Delsarte–Yudin bounds for 210 particles on the sphere S⁷ with the Gaussian core exp(−6r²)

N = 210 classical particles lie on the unit sphere in ℝ⁸, and r is the chord between two. The energy E sums exp(−6r²) over all 21945 pairs, and E₀ is its minimum.

Bounds are rounded outwards (lower ones down, upper ones up). Gaps come from the printed bounds.

With t = x·y = 1 − r²/2, a pair has f(t) = exp(12t − 12). The zonal polynomials of S⁷ are P₁ = t, P₂ = (8t² − 1)/7, P₃ = (10t³ − 3t)/7, P₄ = (40t⁴ − 20t² + 1)/21, P₅ = (56t⁵ − 40t³ + 5t)/21, P₆ = (896t⁶ − 840t⁴ + 180t² − 5)/231, … By the addition theorem, each structure factor S_k = 1 + (1/105) Σ_pairs P_k(t) is a sum of squares. For h = Σ c_k P_k,
E = 22050 c₀ − 105 h(1) + Σ_pairs (f − h) + 105 Σ_(k≥1) c_k S_k,
so E₀ ≥ 22050 c₀ − 105 h(1) if h ≤ f and c₁, c₂, … ≥ 0.

Where should h touch f? The uniform moments are ⟨t^j⟩ = 0, 1/8, 0, 3/80, 0, 1/64, 0, … If S₁ to S_m vanished, a particle's 209 partners would have Σ t^j = 210⟨t^j⟩ − 1 = −1, 101/4, −1, 55/8, −1, 73/32, −1, … up to j = m. Rule m, the Gauss or Radau quadrature for these sums, puts w partners at each root t of a polynomial. As f's derivatives are nonnegative, its Hermite interpolant there is an h ≤ f. Each has c_k ≥ 0, and proves E₀ ≥ 105 Σ w f. The last column is the rule's own 1 + Σ w P_(m+1)(t), which no real configuration can make negative. All entries are calculated from the unrounded t and w.
m | polynomial | t (w) | f(t) | lower bound | S_(m+1)
1 | 209t + 1 | −0.005 (209) | 5.801×10⁻⁶ | 0.1 | −29
2 | (t + 1)(832t − 97) | −1 (22.72), 0.117 (186.28) | 3.775×10⁻¹¹, 2.489×10⁻⁵ | 0.4 | −31
3 | 804t² + 28t − 97 | −0.365 (100.71), 0.330 (108.29) | 7.678×10⁻⁸, 0.0003237 | 3.68 | −7.2
4 | (t + 1)(970t² − 138t − 97) | −1 (4.31), −0.253 (119.7), 0.395 (84.99) | 3.775×10⁻¹¹, 2.951×10⁻⁷, 0.0007053 | 6.29 | −7.0
5 | 830t³ + 140t² − 221t − 14 | −0.579 (36.06), −0.062 (115.68), 0.472 (57.27) | 5.936×10⁻⁹, 2.926×10⁻⁶, 0.001764 | 10.64 | −1.2
6 | (t + 1)(184t³ + 10t² − 46t − 1) | −1 (0.73), −0.517 (45.21), −0.022 (110.4), 0.485 (52.65) | 3.775×10⁻¹¹, 1.237×10⁻⁸, 4.737×10⁻⁶, 0.002061 | 11.451 | 0.87
At m = 7, 72t⁴ + 112t³ − 8t² − 28t − 1 has a root outside (−1, 1). Rule 6 has S₈ = 4.3, S₉ = −0.28, S₁₀ = 0.041, S₁₁ = 0.55, S₁₂ = 2.3.

For an explicit h of degree 5, round the nodes to −0.6, −0.6, −0.05, −0.05, 0.45, 0.45 (doubled where h is tangent). Calculated unrounded and shown to 6 decimals (or to one digit where that would give 0), f's divided differences are
order 0: 5×10⁻⁹, 5×10⁻⁹, 0.000003, 0.000003, 0.00136, 0.00136
order 1: 6×10⁻⁸, 0.000006, 0.00004, 0.002714, 0.016324
order 2: 0.000011, 0.000062, 0.005347, 0.027221
order 3: 0.000093, 0.005033, 0.043748
order 4: 0.004704, 0.036871
order 5: 0.030635
h = 5×10⁻⁹ + (6×10⁻⁸)(t + 0.6) + 0.000011(t + 0.6)² + 0.000093(t + 0.6)²(t + 0.05) + 0.004704(t + 0.6)²(t + 0.05)² + 0.030635(t + 0.6)²(t + 0.05)²(t − 0.45)
= −0.000002 − 0.000274t − 0.003059t² + 0.003069t³ + 0.030744t⁴ + 0.030635t⁵
= 0.000768 + 0.004476 P₁ + 0.010774 P₂ + 0.017466 P₃ + 0.016141 P₄ + 0.011488 P₅.
Here f − h = (t + 0.6)²(t + 0.05)²(t − 0.45)² f⁽⁶⁾(ξ)/720 ≥ 0, h(1) = 0.06111 and E₀ ≥ 10.5.

Rule 6 violates S₉ ≥ 0. Linear programs go further, with h ≤ f proved in interval arithmetic.
degree | k > 6 held at S_k ≈ 0 | nearest shells t (w) with w ≥ 0.01, uncertified | lower bound | next S_k ≤ −0.002 (k ≤ 22) | seconds
9 | 9 | −0.513 (45.55), −0.02 (110.03), 0.485 (52.52) | 11.470 | S₁₀ = −0.26 | 0.07
10 | 9, 10 | −0.487 (40.95), −0.017 (108.86), 0.486 (52.29) | 11.499 | – | 0.07

The best of 245 numerical descents has, numerically, 33 kinds of site, with t from −0.996 to 0.624. Its verified energy gives 11.499 ≤ E₀ ≤ 11.996. Relative to the upper bound, the gap is 99% at degree 1, 97% at 2, 69% at 3, 48% at 4, 11% at 5, 4.5% at 6, 4.4% at 9 and 4.1% at 10.

Of the remaining gap of 0.497, Σ (f − h) supplies 38.3% (all shares are uncertified, and from unrounded values). Here the trial's pairs are assigned to the relaxed optimum's nearest shell in t:
r | partners, relaxed | partners, trial | share of gap
1.014 | 52.3 | 50.89 | 26.1%
1.426 | 109 | 109.01 | 9.7%
1.725 | 41.0 | 45.68 | 1.0%
1.810 | 6.27 | 2.66 | 0.2%
2.000 | 0.63 | 0.77 | 1.3%
The S_k supply 61.7%. Forbidding P_k at degree 10 adds the last column to the relative gap. A 0 means zero within the solvers' tolerance.
k | c_k | relaxed S_k | trial S_k | share of gap | loss
1 | 0.00540 | 0 | 0.0087 | 1.0% | 96%
2 | 0.0141 | 0 | 0.014 | 4.1% | 93%
3 | 0.0230 | 0 | 0.0072 | 3.5% | 88%
4 | 0.0250 | 0 | 0.019 | 9.9% | 60%
5 | 0.0179 | 0 | 0.026 | 9.8% | 37%
6 | 0.00654 | 0 | 0.17 | 24.1% | 4.7%
7 | 0 | 0.99 | 0.78 | 0% | 0
8 | 0 | 4.0 | 3.9 | 0% | 0
9 | 0.00193 | 0 | 0.14 | 5.8% | 0.41%
10 | 0.00166 | 0 | 0.10 | 3.5% | 0.24%

No slack term can exceed the gap, so a ground state has every r ≥ 0.3 (by interval bounds on the last f − h; the trial's least is 0.867).